Ground-state bootstrap of a loop of three Josephson junctions

Superconducting islands 1 and 2 and the ground, 0, are joined by the junctions 1–0, 1–2 and 2–0 (area 0.75). A junction of the default area, 1, has capacitance C and Josephson energy 3, in units of e²/2C. A further capacitance 0.5C joins 2–0. H = 4nᵀc⁻¹n + V, where c is the capacitance matrix in units of C, nⱼ = −i ∂/∂φⱼ counts Cooper pairs, with no cut-off, and
  V = −3 cos φ₁ − 2.25 cos φ₂ − 3 cos(φ₁ − φ₂).
Bound the ground energy E₀ on both sides.

Bounds, including derived ones, are rounded outwards (lower ones down, upper ones up). Gaps and growth factors come from the printed numbers.

Here c = [2, −1; −1, 2.25], so the charging energy is (18n₁² + 16n₁n₂ + 16n₂²)/7. The ground state is invariant under (φ₁, φ₂) → (−φ₁, −φ₂). For an angle θ, write i[H, θ] = 2κm with [θ, m] = i, and V′ = i[m, V]. The stationarity of m sin tθ is the recursion 2κt⟨m cos tθ m⟩ = ⟨V′ sin tθ⟩ − ½κt³⟨cos tθ⟩. For instance, at t = 1:
  θ = φ₁: κ = 18/7, m = (9n₁ + 4n₂)/9, V′ = (9 sin φ₁ + 3 sin φ₂ + 5 sin(φ₁ − φ₂))/3
    ⟨m cos θ m⟩ = (63 − 54⟨cos φ₁⟩ + 35⟨cos φ₂⟩ − 63⟨cos 2φ₁⟩ − 21⟨cos(φ₁ + φ₂)⟩ + 21⟨cos(φ₁ − φ₂)⟩ − 35⟨cos(2φ₁ − φ₂)⟩)/216
  θ = φ₁ − φ₂: κ = 18/7, m = (5n₁ − 4n₂)/9, V′ = (5 sin φ₁ − 3 sin φ₂ + 9 sin(φ₁ − φ₂))/3
    ⟨m cos θ m⟩ = (63 + 21⟨cos φ₁⟩ + 35⟨cos φ₂⟩ − 54⟨cos(φ₁ − φ₂)⟩ − 35⟨cos(2φ₁ − φ₂)⟩ − 21⟨cos(φ₁ − 2φ₂)⟩ − 63⟨cos(2φ₁ − 2φ₂)⟩)/216
  θ = φ₂: κ = 16/7, m = 0.5n₁ + n₂, V′ = 1.5 sin φ₁ + 2.25 sin φ₂ − 1.5 sin(φ₁ − φ₂)
    ⟨m cos θ m⟩ = (63 + 42⟨cos φ₁⟩ − 64⟨cos φ₂⟩ − 42⟨cos(φ₁ + φ₂)⟩ + 42⟨cos(φ₁ − φ₂)⟩ − 63⟨cos 2φ₂⟩ − 42⟨cos(φ₁ − 2φ₂)⟩)/256

For a real periodic F, H is the local energy ε = (H exp F)/exp F plus a positive form in the operators ∂ⱼ − ∂ⱼF. Take
  F = 0.56 cos φ₁ + 0.54 cos φ₂ + 0.56 cos(φ₁ − φ₂)
  ∂₁F = −0.56 sin φ₁ − 0.56 sin(φ₁ − φ₂)
  ∂₂F = −0.54 sin φ₂ + 0.56 sin(φ₁ − φ₂)
  ε = (−19944 − 33348 cos φ₁ − 25615 cos φ₂ + 7056 cos 2φ₁ + 6048 cos(φ₁ + φ₂) − 33348 cos(φ₁ − φ₂) + 5832 cos 2φ₂ + 7840 cos(2φ₁ − φ₂) + 6048 cos(φ₁ − 2φ₂) + 7056 cos(2φ₁ − 2φ₂))/17500
A sum of squares proves ε ≥ −4.5, so E₀ ≥ −4.5. With more harmonics,
  F = 0.72 cos φ₁ + 0.52 cos φ₂ − 0.04 cos 2φ₁ + 0.72 cos(φ₁ − φ₂) − 0.01 cos(2φ₁ − φ₂) − 0.04 cos(2φ₁ − 2φ₂)
  ε = (−29031 − 24492 cos φ₁ − 31647 cos φ₂ + 4464 cos 2φ₁ + 8928 cos(φ₁ + φ₂) − 24492 cos(φ₁ − φ₂) + 5248 cos 2φ₂ − 2592 cos 3φ₁ − 832 cos(2φ₁ + φ₂) + 13224 cos(2φ₁ − φ₂) + 8928 cos(φ₁ − 2φ₂) + 144 cos 4φ₁ − 1944 cos(3φ₁ − φ₂) + 4464 cos(2φ₁ − 2φ₂) + 56 cos(4φ₁ − φ₂) − 1944 cos(3φ₁ − 2φ₂) − 832 cos(2φ₁ − 3φ₂) + 167 cos(4φ₁ − 2φ₂) − 2592 cos(3φ₁ − 3φ₂) + 56 cos(4φ₁ − 3φ₂) + 144 cos(4φ₁ − 4φ₂))/17500
Now ε ≥ −4.33, so E₀ ≥ −4.33.

At level L, an operator O combines products of up to L of V's exponentials, and of up to L − 1 with one nⱼ. Every state has ⟨O†O⟩ ≥ 0, and the ground state is stationary and has ⟨O†[H, O]⟩ ≥ 0 too. The least and greatest ⟨H⟩ that they allow bound E₀, by exactly checked semidefinite duals. The gap is from the lower bound to the best trial energy, relative to the energy gained from V, −E₀ ≈ 4.07.

L | operators | lower, from ⟨O†O⟩ alone | lower | upper | gap | seconds
1 | 9 | −4.54 | −4.44 | none | 0.091 | 0.07
2 | 33 | −4.113 | −4.081 | −2.84 | 0.0028 | 0.2
3 | 75 | −4.0776 | −4.06968 | −3.92 | 2.7×10⁻⁵ | 3
4 | 135 | −4.0715 | −4.06957081 | −3.996 | 1.7×10⁻⁷ | 32

Trial states give E₀ ≤ −3.53 (a product state) and E₀ ≤ −4.06957013 (all |nⱼ| ≤ 15). With constraints left out at level 2:

restriction | lower | distance from the best trial energy grows by
no exponential multiplies an nⱼ | −4.18 | ×9.7
only multiples of one term's angle | −4.085 | ×1.3
⟨O†[H, O]⟩ ≥ 0 only at level 1, stationarity kept | −4.111 | ×3.6
no product of two exponentials | −4.131 | ×5.4
no new operator uses φ₂ | −4.097 | ×2.4

The constraints bound other means too. The last two columns are uncertified.

mean of | certified at level 2, with ⟨H⟩ ≤ the trial energy | an optimum of ⟨O†O⟩ ≥ 0 at level 1 | product state
cos φ₁ | [0.717, 0.730] | 0.73 | 0.75
cos(φ₁ − φ₂) | [0.717, 0.730] | 0.73 | 0.55
cos φ₂ | [0.713, 0.728] | 0.72 | 0.74
n₁² | [0.502, 0.529] | 0.40 | 0.42
n₁n₂ | [−0.268, −0.248] | −0.20 | 0 within 10⁻⁴
n₂² | [0.494, 0.524] | 0.39 | 0.41

O = −0.4 sin φ₁ − sin φ₂ + 0.4 sin(φ₁ − φ₂) has zero mean, ⟨O[H, O]⟩ ≤ 2.759 and ⟨O²⟩ ≥ 0.691, so E₁ − E₀ ≤ 3.993 (diagonalization gives 3.532). With a flux phase of π/2 on junction 1–2 instead, level 2 and a trial state put E₀ in [−3.3261, −3.3181], higher by at least 0.743. With a flux phase of π on junction 1–2 instead, level 2 and a trial state put E₀ in [−1.9034, −1.9012], higher by at least 2.16. Second-order perturbation theory gives −4.607, which is provably too low. The harmonic approximation min V + ½Σω, with min V ≈ −8.25 and ω ≈ 4.14, 4.90, gives −3.73, which is provably too high.